24 spin-polarized electrons on Haldane's sphere at 2l = 51 with V₁ and V₃ repulsion

N = 24 spin-polarized electrons share the 52 orbitals of one Landau level on a sphere, a finite shell with l = 51/2. That is the value 2l = (7/3) N − 5 of Jain's ν = 3/7 state. With n_m the number of pairs of angular momentum 2l − m (m odd), and Haldane's pseudopotentials V_m as coefficients,
H = n₁ + 0.5 n₃.
Bound the ground-state energy E.

Bounds are rounded outwards (lower ones down, upper ones up), and the certificate's constant down. Gaps come from the printed numbers, and the shares of the excess are rounded to sum to 100%.

The 26 numbers n_m ≥ 0 sum to 276. Spread evenly over the pair states they give 31.12, the mean energy of all 4.3×10¹⁴ states. The occupations 1100000001111111111000000000000011111111110000000011 of the L_z orbitals give E ≤ 23.10. An unrestricted determinant (2 s) gives E ≤ 22.66. Gaps to the best upper bound are given as shares of the 8.46 gained below that mean.

Minimizing ⟨H⟩ over mean n_m, under conditions that every state obeys, bounds E from below. The rank-k density multipole has the square G_k = 24 + 2 Σ R_k(m) n_m ≥ 0, where the 6j symbol in R_k(m) = 52(−1)^m{51/2 51/2 51−m; 51/2 51/2 k} makes it a polynomial in x = (51 − m)(52 − m)/1351.5 − 1: R₁ = x, R₂ = (2703 x² + 2 x − 901)/1800.
The G_k with k ≤ 3 leave the bound at the trivial 0.
With G₁, …, G₄ alone, the minimum 0.23 has n₁ ≈ 0.233, n₅ ≈ 106.68, n₂₁ ≈ 105.96, n₂₃ ≈ 33.27 and n₅₁ ≈ 29.86, where R₄ ≈ 0.147, −0.413, 0.055, −0.109, 1.000 and G₁ = G₂ = G₃ = G₄ = 0. Dually, with rounded multipliers, every V_m ≥ 0.0734 + 0.3452 R₁ + 0.5273 R₂ + 0.5267 R₃ + 0.2711 R₄, and Σ R_k n_m ≥ −12, so E ≥ 276·0.0734 − 12·1.6703 ≥ 0.21.
With G₁, …, G₅ alone, the minimum 9.20 has n₁ ≈ 9.21, n₅ ≈ 83.38, n₁₇ ≈ 106.55, n₁₉ ≈ 7.53, n₃₅ ≈ 60.41 and n₃₇ ≈ 8.93, where R₅ ≈ −0.099, −0.166, −0.206, −0.322, 0.404, 0.307 and G₁ = G₂ = G₃ = G₄ = G₅ = 0. Dually, again with rounded multipliers, every V_m ≥ 0.1117 + 0.3450 R₁ + 0.4956 R₂ + 0.4976 R₃ + 0.3320 R₄ + 0.1337 R₅, so E ≥ 276·0.1117 − 12·1.8039 ≥ 9.18.
With G₁, …, G₆ alone, the minimum 10.71 has n₁ ≈ 10.72, n₅ ≈ 78.02, n₁₅ ≈ 61.06, n₁₇ ≈ 40.94, n₂₉ ≈ 3.90, n₃₁ ≈ 68.50 and n₅₁ ≈ 12.87, where R₆ ≈ −0.288, 0.157, −0.314, −0.231, 0.112, −0.085, 1.000 and G₁ = G₂ = G₃ = G₄ = G₅ = G₆ = 0.
With G₁, …, G₁₀ alone, the minimum 11.07 has n₁ ≈ 11.07, n₅ ≈ 76.29, n₁₃ ≈ 13.67, n₁₅ ≈ 67.96, n₂₃ ≈ 39.37, n₂₅ ≈ 8.66, n₃₃ ≈ 13.21, n₃₅ ≈ 37.79 and n₅₁ ≈ 7.98, where R₁₀ ≈ −0.394, −0.210, −0.098, −0.251, 0.123, −0.121, 0.250, 0.310, 1.000 and G₁ = G₂ = G₃ = G₄ = G₅ = G₆ = G₉ = G₁₀ = 0.
Each row gives the bound, and the multipole that its minimum violates most, both from unrounded n_m.
conditions | E ≥ | gap | worst multipole | time
G_k, k ≤ 3 | 0.00 | 268% | G₄ = −163 | 3 ms
G_k, k ≤ 4 | 0.23 | 265% | G₅ = −163 | 6 ms
G_k, k ≤ 5 | 9.20 | 159% | G₂₁ = −78 | 8 ms
G_k, k ≤ 6 | 10.71 | 141% | G₂₃ = −63 | 9 ms
G_k, k ≤ 8 | 10.71 | 141% | G₂₃ = −63 | 10 ms
G_k, k ≤ 10 | 11.07 | 137% | G₁₁ = −94 | 20 ms
G_k, k ≤ 12 | 12.16 | 124% | G₁₃ = −45 | 30 ms
G_k, k ≤ 16 | 12.90 | 115% | G₂₀ = −31 | 50 ms
G_k, k ≤ 20 | 12.98 | 114% | G₂₁ = −44 | 0.2 s
G_k, k ≤ 28 | 13.83 | 104% | G₄₀ = −5.5 | 0.5 s
G_k, k ≤ 51 | 13.86 | 104% | all ≥ 0 | 0.9 s

A rounded certificate for the full linear program subtracts
0.2073 G₁ + 0.2544 G₂ + 0.2204 G₃ + 0.1316 G₄ + 0.0447 G₅ + 0.0132 G₈ + 0.0331 G₉ + 0.0384 G₁₀ + 0.024 G₁₁ + 0.0031 G₁₂ + 0.0281 G₁₉ + 0.0597 G₂₀ + 0.0691 G₂₁ + 0.0603 G₂₂ + 0.0394 G₂₃ + 0.0044 G₂₄ + 0.0061 G₂₈ + 0.0117 G₄₀ + 0.0182 G₄₁
from H, leaving the constant −30.41280 and pair energies ≥ 0.16032. So E ≥ 276·0.16032 − 30.41280 ≥ 13.83. The best trial state's excess of 8.83 over that sits, by unrounded values, in G₃ (11%), G₂₁ (10%), G₄ (10%), G₂₀ (10%), G₂₂ (8%) and G₂ (7%), with the other 44% in smaller terms. The unrounded certificate, which isn't printed, proves the stronger 13.86.

For cubic O, O†O + OO† has no three-body part, so it constrains the n_m too. Its positivity for O = a†a†a† (T1: 72 blocks up to 9×9, 0.4 s) gives 17.76 (gap 58%). Adding O = a†a†a (T2: 76 blocks up to 26×26, 1 s) gives 19.01 (gap 43%). In all, 19.01 ≤ E ≤ 22.66, with the lower bound from the run with T2, whose own certificate isn't printed.

The mean n_m for m ≤ 19 at each optimum, and the structure factor from all the unrounded n_m (uncertified):
m | x | spread evenly | linear program | + T1, T2 | best trial
1 | 0.89 | 21.02 | 13.87 | 13.27 | 15.33
3 | 0.74 | 20.19 | 0 | 11.48 | 14.64
5 | 0.60 | 19.36 | 54.81 | 36.12 | 22.41
7 | 0.47 | 18.52 | 15.74 | 19.55 | 24.78
9 | 0.34 | 17.69 | 18.03 | 16.22 | 21.84
11 | 0.21 | 16.86 | 10.30 | 13.69 | 16.02
13 | 0.10 | 16.03 | 0 | 11.48 | 12.80
15 | −0.01 | 15.19 | 17.34 | 13.74 | 11.67
17 | −0.12 | 14.36 | 11.98 | 18.08 | 11.79
19 | −0.22 | 13.53 | 31.45 | 17.30 | 12.86
G_k/24 for k = 1, …, 12, linear program: 0, 0, 0, 0, 0, 1.07, 3.85, 0, 0, 0, 0, 0.
+ T1, T2: 0.01, 0.04, 0.09, 0.16, 0.30, 1.07, 1.97, 0.72, 0.45, 0.32, 0.35, 0.48.
Best trial: 0.04, 0.10, 0.18, 0.27, 0.34, 2.03, 0.45, 0.49, 0.53, 0.58, 0.62, 0.75.

Adding ⟨H⟩ ≤ 22.66 and extremizing each quantity proves that every ground state has 5.84 ≤ ⟨n₁⟩ ≤ 19.30, 6.50 ≤ ⟨n₃⟩ ≤ 33.64, 2.97 ≤ ⟨G₆⟩ ≤ 65.82 and G₁ ≤ 19.2. As L(L + 1) = 675.75 G₁, its angular momentum is L ≤ 113, out of a possible 336.